Where the heavier nuclei go in HeH₄⁵⁺ as an uneven chain

Sites 1–5 are fixed on the z axis at 0, 1.05, 2.45, 3.15 and 4.55. Arrangement I has He on 1; II has He on 2; III has He on 3; IV has He on 4; V has He on 5. The other sites hold protons. An electron in ℝ³ has H = −½Δ − Σ Zᵢ/rᵢ in atomic units, Zᵢ being the 5 charges and rᵢ its distances to them. How do I, II, III, IV and V rank by the ground energy E, and by E + U with the nuclear repulsion U?

Bounds are rounded outwards (lower ones down, upper ones up). Differences and the percentage come from the printed bounds.

First, each one's point group, its repulsion, and the upper bound from an atomic orbital exp(−Zᵢrᵢ) on the best site:
I (C∞v): U = 1/0.7 + 2/1.05 + 2/1.4 + 2/2.1 + 2/2.45 + 2/3.15 + 1/3.5 + 2/4.55 is in [7.89080, 7.89081]. Site 1 feels the potential 1/1.05 + 1/2.45 + 1/3.15 + 1/4.55 ≈ 1.90, and gives E ≤ −3.85.
II (C∞v): U = 1/0.7 + 2/1.05 + 3/1.4 + 3/2.1 + 1/2.45 + 1/3.15 + 2/3.5 + 1/4.55 is in [8.42159, 8.42160]. Site 2 feels the potential 1/1.05 + 1/1.4 + 1/2.1 + 1/3.5 ≈ 2.43, and gives E ≤ −4.37.
III (C∞v): U = 2/0.7 + 1/1.05 + 3/1.4 + 3/2.1 + 2/2.45 + 1/3.15 + 1/3.5 + 1/4.55 is in [9.02023, 9.02024]. Site 3 feels the potential 1/0.7 + 1/1.4 + 1/2.1 + 1/2.45 ≈ 3.03, and gives E ≤ −4.80.
IV (C∞v): U = 2/0.7 + 1/1.05 + 3/1.4 + 3/2.1 + 1/2.45 + 2/3.15 + 1/3.5 + 1/4.55 is in [8.92953, 8.92954]. Site 4 feels the potential 1/0.7 + 1/1.4 + 1/2.1 + 1/3.15 ≈ 2.94, and gives E ≤ −4.71.
V (C∞v): U = 1/0.7 + 1/1.05 + 3/1.4 + 3/2.1 + 1/2.45 + 1/3.15 + 2/3.5 + 2/4.55 is in [7.68899, 7.68900]. Site 5 feels the potential 1/1.4 + 1/2.1 + 1/3.5 + 1/4.55 ≈ 1.70, and gives E ≤ −3.68.

By Lieb's monotonicity theorem, E can't fall if none of the 10 distances shrinks. No matching of equal nuclei does that for any two of I, II, III, IV and V.

Write E = −k²/2. Relative to −½Δ + k²/2, each k/rᵢ has the eigenvalue 1/n on the nth shell of Sturmians (hydrogen orbitals with exponent k) about its site. Raising these to 1/(N+1) past shell N can only strengthen the attraction, and dropping them only weaken it, so finite matrices enclose E (Birman–Schwinger). The table has these enclosures, and how many of the 10 pairs they order.
N | I | II | III | IV | V | by E | by E+U | time
2 | [−5.74, −2.91] | [−5.77, −3.16] | [−6.16, −3.56] | [−6.16, −3.55] | [−5.61, −2.77] | 0 | 0 | 60 ms
4 | [−4.50, −3.52] | [−4.75, −3.98] | [−5.18, −4.40] | [−5.16, −4.33] | [−4.33, −3.49] | 1 | 0 | 60 ms
6 | [−4.21, −3.80] | [−4.55, −4.26] | [−5.01, −4.77] | [−4.97, −4.68] | [−4.07, −3.77] | 8 | 2 | 80 ms
8 | [−4.12, −3.93] | [−4.50, −4.37] | [−4.967, −4.869] | [−4.92, −4.79] | [−4.00, −3.87] | 8 | 6 | 0.1 s
12 | [−4.075, −4.016] | [−4.467, −4.428] | [−4.945, −4.915] | [−4.891, −4.854] | [−3.963, −3.922] | 10 | 9 | 0.3 s

N = 12 leaves open III/IV in E + U. The ground state is invariant under its point group, and the same shells give a floor ρ under the second invariant level. So an invariant Gaussian trial function with variance σ² has Temple's E ≥ ⟨H⟩ − σ²/(ρ − ⟨H⟩).
III: 255 functions (7.6 s) give E ≤ ⟨H⟩ ≤ −4.934349 and σ² ≤ 0.000195; with ρ = −3.25, E(III) ≥ −4.934349 − 0.000195/1.684349 ≥ −4.93447.
IV: 255 functions (7.5 s) give E ≤ ⟨H⟩ ≤ −4.877909 and σ² ≤ 0.000202; with ρ = −3.23, E(IV) ≥ −4.877909 − 0.000202/1.647909 ≥ −4.87804.

With the best bounds above, the differences in E are IV − III in [0.05630, 0.05657], II − IV in [0.410, 0.451], I − II in [0.353, 0.451] and V − I in [0.05, 0.16]. So III < IV < II < I < V. The widest enclosure is 6.1% of the least difference between III and V, 0.971349. The differences in E + U are I − V in [0.04, 0.15], II − I in [0.079, 0.178], IV − II in [0.057, 0.098] and III − IV in [0.03412, 0.03441]. So V < I < II < IV < III.